Anticommuting sets for a compass model on a graph of six sites and six bonds

Each site has a spin ½ with Pauli matrices X, Y, Z, and a string is a product of these. Enclose the lowest eigenvalue E₀ of
  (a) H = −3X₁X₂ − 3X₂X₃ − 3Z₂Z₄ − 2Y₂Y₅ − 2Z₂Z₆ − 3X₅X₆
  (b) H = −Y₁Y₂ − X₂X₃ − X₂X₄ − Z₂Z₅ − Z₂Z₆ − X₅X₆
  (c) H = 2Z₁Z₂ + 2X₂X₃ + 2X₂X₄ + 2Z₂Z₅ + 2Y₂Y₆ + 3X₅X₆

Bounds are rounded outwards (lower ones down, upper ones up). Percentages come from the rounded numbers as printed.

(a) Giving each term its own lowest eigenvalue, E₀ ≥ −16. These terms anticommute:
  X₁X₂ with Z₂Z₄, Y₂Y₅, Z₂Z₆
  X₂X₃ with Z₂Z₄, Y₂Y₅, Z₂Z₆
  Z₂Z₄ with Y₂Y₅
  Y₂Y₅ with Z₂Z₆, X₅X₆
  Z₂Z₆ with X₅X₆
A sum Σ aP of mutually anticommuting strings squares to Σ a², so it is at least −√(Σ a²). Splitting the terms into such groups,
  −3X₂X₃ − 3Z₂Z₄ − 2Y₂Y₅ ≥ −√(9 + 9 + 4) = −√22
  −3X₅X₆ − 2Z₂Z₆ ≥ −√(9 + 4) = −√13
  −3X₁X₂ ≥ −3
and E₀ ≥ −3 − √13 − √22 ≥ −11.2960.

Putting a = ⟨P⟩ gives Σ⟨P⟩² ≤ 1 on any such set. These inequalities can be added with weights, even where the sets overlap. The weighted sets
  3 × {X₁X₂, Z₂Z₄, Y₂Y₅}
  4 × {X₂X₃, Z₂Z₄, Y₂Y₅}
  1 × {X₁X₂, Y₂Y₅, Z₂Z₆}
  4 × {Y₂Y₅, Z₂Z₆, X₅X₆}
add up to 4⟨X₁X₂⟩² + 4⟨X₂X₃⟩² + 7⟨Z₂Z₄⟩² + 12⟨Y₂Y₅⟩² + 5⟨Z₂Z₆⟩² + 4⟨X₅X₆⟩² ≤ 12. By Cauchy–Schwarz, with each squared coupling divided by its coefficient in that sum,
  ⟨H⟩² ≤ 12·(9/4 + 9/4 + 9/7 + 4/12 + 4/5 + 9/4) = 3851/35,
so E₀ ≥ −10.4895.

For an upper bound, start from the uniform mixture with X₁X₂ = X₂X₃ = X₅X₆ = 1. With c = cos θ and s = sin θ, U = exp(iθG/2) has U†PU = cP + i·sPG if P anticommutes with G. Apply U in turn for
  G = Y₂X₃Z₄, c₁ = 15/17, s₁ = 8/17
  G = Z₂X₅Y₆, c₂ = 40/41, s₂ = 9/41
  G = Y₂Z₅X₆, c₃ = 40/41, s₃ = −9/41
Only products of the fixed strings have nonzero means in the starting state, so ⟨X₁X₂⟩ = ⟨X₂X₃⟩ = c₁c₂c₃ = 24000/28577, ⟨Z₂Z₄⟩ = s₁c₃ = 320/697, ⟨Y₂Y₅⟩ = −c₂s₃ = 360/1681, ⟨Z₂Z₆⟩ = s₂ = 9/41, ⟨X₅X₆⟩ = c₂c₃ = 1600/1681. This gives ⟨H⟩ = −3·(24000/28577) − 3·(24000/28577) − 3·(320/697) − 2·(360/1681) − 2·(9/41) − 3·(1600/1681) ≤ −10.1391.

Hence −10.4895 ≤ E₀ ≤ −10.1391, a gap of 3.5% of the trial energy's depth below the spectrum's mean (at 0). Numerically (uncertified) E₀ ≈ −10.1980, so the lower bound has 83% of the slack.

(b) Term by term, E₀ ≥ −6. These terms anticommute:
  Y₁Y₂ with X₂X₃, X₂X₄, Z₂Z₅, Z₂Z₆
  X₂X₃ with Z₂Z₅, Z₂Z₆
  X₂X₄ with Z₂Z₅, Z₂Z₆
  Z₂Z₅ with X₅X₆
  Z₂Z₆ with X₅X₆
Grouping the terms,
  −Y₁Y₂ − X₂X₃ − Z₂Z₅ ≥ −√(1 + 1 + 1) = −√3
  −X₅X₆ − Z₂Z₆ ≥ −√(1 + 1) = −√2
  −X₂X₄ ≥ −1
and E₀ ≥ −1 − √2 − √3 ≥ −4.1463.

The weighted sets
  1 × {Y₁Y₂, X₂X₃, Z₂Z₅}
  2 × {Z₂Z₅, X₅X₆}
  1 × {Y₁Y₂, X₂X₃, Z₂Z₆}
  2 × {Y₁Y₂, X₂X₄, Z₂Z₆}
add up to 4⟨Y₁Y₂⟩² + 2⟨X₂X₃⟩² + 2⟨X₂X₄⟩² + 3⟨Z₂Z₅⟩² + 3⟨Z₂Z₆⟩² + 2⟨X₅X₆⟩² ≤ 6. By Cauchy–Schwarz,
  ⟨H⟩² ≤ 6·(1/4 + 1/2 + 1/2 + 1/3 + 1/3 + 1/2) = 29/2,
so E₀ ≥ −√58/2 ≥ −3.8079.

For an upper bound, take these blocks side by side (unnormalized, with Z = 1 on ↑):
  |↑⟩ + i|↓⟩ on site 1, with ⟨Y₁⟩ = 1
  7|↑↑↑⟩ + 4|↑↓↓⟩ + (−3 + 2i)|↓↑↑⟩ + (−6 + 3i)|↓↓↓⟩ on sites 2, 5 and 6, with ⟨X₂⟩ = −30/41, ⟨Y₂⟩ = 52/123, ⟨Z₂Z₅⟩ = ⟨Z₂Z₆⟩ = 65/123, ⟨X₅X₆⟩ = 104/123
  |↑⟩ − |↓⟩ on site 3, with ⟨X₃⟩ = −1
  |↑⟩ − |↓⟩ on site 4, with ⟨X₄⟩ = −1
A term's mean is the product of its parts' means in the blocks. This gives ⟨H⟩ = −52/123 − (−30/41)·(−1) − (−30/41)·(−1) − 65/123 − 65/123 − 104/123 = −466/123 ≤ −3.7886.

Hence −3.8079 ≤ E₀ ≤ −3.7886, a gap of 0.51% of the trial energy's depth below the spectrum's mean (at 0). Numerically E₀ ≈ −3.8042, so the upper bound has 81% of the slack.

(c) Term by term, E₀ ≥ −13. These terms anticommute:
  Z₁Z₂ with X₂X₃, X₂X₄, Y₂Y₆
  X₂X₃ with Z₂Z₅, Y₂Y₆
  X₂X₄ with Z₂Z₅, Y₂Y₆
  Z₂Z₅ with Y₂Y₆, X₅X₆
  Y₂Y₆ with X₅X₆
Grouping the terms,
  2Z₁Z₂ + 2X₂X₃ ≥ −√(4 + 4) = −2√2
  2Z₂Z₅ + 3X₅X₆ + 2Y₂Y₆ ≥ −√(4 + 9 + 4) = −√17
  2X₂X₄ ≥ −2
and E₀ ≥ −2 − 2√2 − √17 ≥ −8.9516.

The weighted sets
  3 × {Z₁Z₂, X₂X₃, Y₂Y₆}
  4 × {Z₁Z₂, X₂X₄, Y₂Y₆}
  1 × {X₂X₃, Z₂Z₅, Y₂Y₆}
  6 × {Z₂Z₅, Y₂Y₆, X₅X₆}
add up to 7⟨Z₁Z₂⟩² + 4⟨X₂X₃⟩² + 4⟨X₂X₄⟩² + 7⟨Z₂Z₅⟩² + 14⟨Y₂Y₆⟩² + 6⟨X₅X₆⟩² ≤ 14. By Cauchy–Schwarz,
  ⟨H⟩² ≤ 14·(4/7 + 4/4 + 4/4 + 4/7 + 4/14 + 9/6) = 69,
so E₀ ≥ −√69 ≥ −8.3067.

For an upper bound, take these blocks side by side:
  |↓⟩ on site 1, with ⟨Z₁⟩ = −1
  4|↑↑↑⟩ − |↑↑↓⟩ + 2|↑↓↑⟩ − 6|↑↓↓⟩ − 3|↓↑↑⟩ + |↓↑↓⟩ + 3|↓↓↓⟩ on sites 2, 5 and 6, with ⟨X₂⟩ = −31/38, ⟨Z₂⟩ = 1/2, ⟨Y₂Y₆⟩ = −7/38, ⟨Z₂Z₅⟩ = −6/19, ⟨X₅X₆⟩ = −35/38
  |↑⟩ + |↓⟩ on site 3, with ⟨X₃⟩ = 1
  |↑⟩ + |↓⟩ on site 4, with ⟨X₄⟩ = 1
This gives ⟨H⟩ = 2·(−1)·(1/2) + 2·(−31/38) + 2·(−31/38) + 2·(−6/19) + 2·(−7/38) + 3·(−35/38) = −305/38 ≤ −8.0263.

Hence −8.3067 ≤ E₀ ≤ −8.0263, a gap of 3.5% of the trial energy's depth below the spectrum's mean (at 0). Numerically E₀ ≈ −8.0623, so the lower bound has 87% of the slack.